Charge transfer with four strictly correlated electrons on 7 sites of a simple cubic lattice

A finite lattice model has four electrons, at most two per site. The sites are A (0,0,0), B (0,0,1), C (2,0,0), D (2,1,0), E (2,2,0), F (2,1,1), G (2,2,1). The Coulomb pair energy 36/r is rounded to w = 36, 25, 18, 16, 15, 13, 12 at squared distances r² = 1, 2, 4, 5, 6, 8, 9. A pair on one site has w = 70. For 0 ≤ x ≤ 1 the mean occupations are ρ = A 0.4, B x, C 0.6, D 1.2 − x, E 0.1 + x, F 1.2 − x, G 0.5. A plan is a mixture of configurations (lists of occupied sites) with these means, and V(x) is the least mean repulsion of any plan.

The pair energies are
   A  B  C  D  E  F  G
A 70 36 18 16 13 15 12
B    70 16 15 12 16 13
C       70 36 18 25 16
D          70 36 36 25
E             70 25 36
F                70 36
G                   70

Lower bounds. For a potential u on the sites, let c be the least of repulsion minus summed u over the 161 configurations. Averaging over a plan gives V(x) ≥ c + Σ u_i ρ_i(x), a line of slope u_B + u_E − u_D − u_F. Each u below is optimal at the stated x, and a configuration that attains c is in brackets.
1. At x = 0, u = (1, 0, 36, 80, 32, 79, 30) has c = 189 − 240 = −51 (ADDF) and Σuρ = 231 − 127x, so V ≥ 180 − 127x.
2. At x = 1, u = (5, 3, 0, 24, 47, 13, 12) has c = 128 − 79 = 49 (ABDE) and Σuρ = 57.1 + 13x, so V ≥ 106.1 + 13x.
3. Lines 1 and 2 cross at x ≈ 0.53, where u = (2, 0, 30, 57, 45, 47, 44) has c = 123 − 133 = −10 (ACDG) and Σuρ = 170.1 − 59x, so V ≥ 160.1 − 59x.
4. Lines 1 and 3 cross at x ≈ 0.29, where u = (1, 0, 35, 63, 31, 53, 30) has c = 141 − 148 = −7 (ADEF) and Σuρ = 178.7 − 85x, so V ≥ 171.7 − 85x.
5. Lines 2 and 3 cross at x = 0.75, where u = (2, 0, 6, 31, 21, 11, 10) has c = 128 − 54 = 74 (ABDE) and Σuρ = 61.9 − 21x, so V ≥ 135.9 − 21x.
6. Lines 1 and 4 cross at x ≈ 0.20, where u = (1, 0, 35, 79, 31, 78, 30) has c = 189 − 237 = −48 (ADDF) and Σuρ = 227.9 − 126x, so V ≥ 179.9 − 126x.
7. Lines 3 and 4 cross at x ≈ 0.45, where u = (1, 0, 35, 63, 45, 53, 44) has c = 141 − 162 = −21 (ADEF) and Σuρ = 187.1 − 71x, so V ≥ 166.1 − 71x.
8. Lines 3 and 5 cross at x ≈ 0.64, where u = (2, 0, 6, 33, 21, 23, 20) has c = 117 − 55 = 62 (ABDG) and Σuρ = 83.7 − 35x, so V ≥ 145.7 − 35x.
9. Lines 2 and 5 cross at x ≈ 0.88, where u = (5, 3, 0, 25, 24, 14, 13) has c = 128 − 57 = 71 (ABDE) and Σuρ = 57.7 − 12x, so V ≥ 128.7 − 12x.
10. Lines 2 and 9 cross at x ≈ 0.90, where u = (5, 3, 0, 25, 47, 14, 13) has c = 128 − 80 = 48 (ABDE) and Σuρ = 60 + 11x, so V ≥ 108 + 11x.

Upper bounds. At both ends, and wherever the highest line changes, a plan attains it:
x = 0: 0.5 CDFG + 0.2 ADDF + 0.2 ADFF + 0.1 CDEF costs 0.5·174 + 0.2·189 + 0.2·188 + 0.1·176 = 180.
Lines 1 and 6, x = 0.1: 0.5 CDFG + 0.2 ADEF + 0.1 ADDF + 0.1 ADFF + 0.1 BCDF costs 0.5·174 + 0.2·141 + 0.1·189 + 0.1·188 + 0.1·144 = 167.3.
Lines 6 and 4, x = 8.2/41 = 0.2: 0.4 CDFG + 0.3 ADEF + 0.2 BCDF + 0.1 ADFG costs 0.4·174 + 0.3·141 + 0.2·144 + 0.1·140 = 154.7.
Lines 4 and 7, x = 5.6/14 = 0.4: 0.3 ADEF + 0.2 BCDG + 0.2 BCEF + 0.2 CDFG + 0.1 ADFG costs 0.3·141 + 0.2·121 + 0.2·112 + 0.2·174 + 0.1·140 = 137.7.
Lines 7 and 3, x = 6/12 = 0.5: 0.3 ADEF + 0.3 BCDG + 0.2 BCEF + 0.1 ADFG + 0.1 CEFG costs 0.3·141 + 0.3·121 + 0.2·112 + 0.1·140 + 0.1·156 = 130.6.
Lines 3 and 8, x = 14.4/24 = 0.6: 0.4 BCEF + 0.2 ADEG + 0.2 BCDG + 0.1 ADEF + 0.1 ADFG costs 0.4·112 + 0.2·138 + 0.2·121 + 0.1·141 + 0.1·140 = 124.7.
Lines 8 and 5, x = 9.8/14 = 0.7: 0.5 BCEF + 0.3 ADEG + 0.1 ABDG + 0.1 BCDG costs 0.5·112 + 0.3·138 + 0.1·117 + 0.1·121 = 121.2.
Lines 5 and 9, x = 7.2/9 = 0.8: 0.4 BCEF + 0.2 ADEG + 0.2 BCEG + 0.1 ABDE + 0.1 ABDG costs 0.4·112 + 0.2·138 + 0.2·111 + 0.1·128 + 0.1·117 = 119.1.
Lines 9 and 10, x = 20.7/23 = 0.9: 0.4 BCEG + 0.2 ABDE + 0.2 BCEF + 0.1 ABEF + 0.1 ADEG costs 0.4·111 + 0.2·128 + 0.2·112 + 0.1·117 + 0.1·138 = 117.9.
Lines 10 and 2, x = 1.9/2 = 0.95: 0.5 BCEG + 0.25 ABDE + 0.1 ABEF + 0.1 BCEF + 0.05 AEEF costs 0.5·111 + 0.25·128 + 0.1·117 + 0.1·112 + 0.05·161 = 118.45.
x = 1: 0.5 BCEG + 0.2 ABDE + 0.2 ABEF + 0.1 BCEE costs 0.5·111 + 0.2·128 + 0.2·117 + 0.1·146 = 119.1.
Mixing neighbouring plans attains it in between, so V is exact throughout. Its greatest sag below its end-to-end chord is 18.95, and relative to that the largest gap was 84% with 2 lines, 23% with 3 or 4, 4.7% with 5 to 7, 3.6% with 8 and 0.49% with 9.

At a kink two potentials are optimal, so their difference stops a combination of counts n from fluctuating:
x | slope | in every optimal plan
0.1 | −127 → −126 | n(ABG) = 1
0.2 | −126 → −85 | 25n(F) + 16n(D) = 41
0.4 | −85 → −71 | n(EG) = 1
0.5 | −71 → −59 | n(A) − 5n(C) − 6n(DF) = −11, and also n(CDF) = 2
0.6 | −59 → −35 | n(AB) = 1
0.7 | −35 → −21 | 6n(F) + 5n(G) + n(D) = 6, and also n(DF) = 1
0.8 | −21 → −12 | n(CD) = 1
0.9 | −12 → 11 | n(E) = 1
0.95 | 11 → 13 | n(DFG) = 1
For any bias b between −126 and −85, V(x) − bx is least at x = 0.2.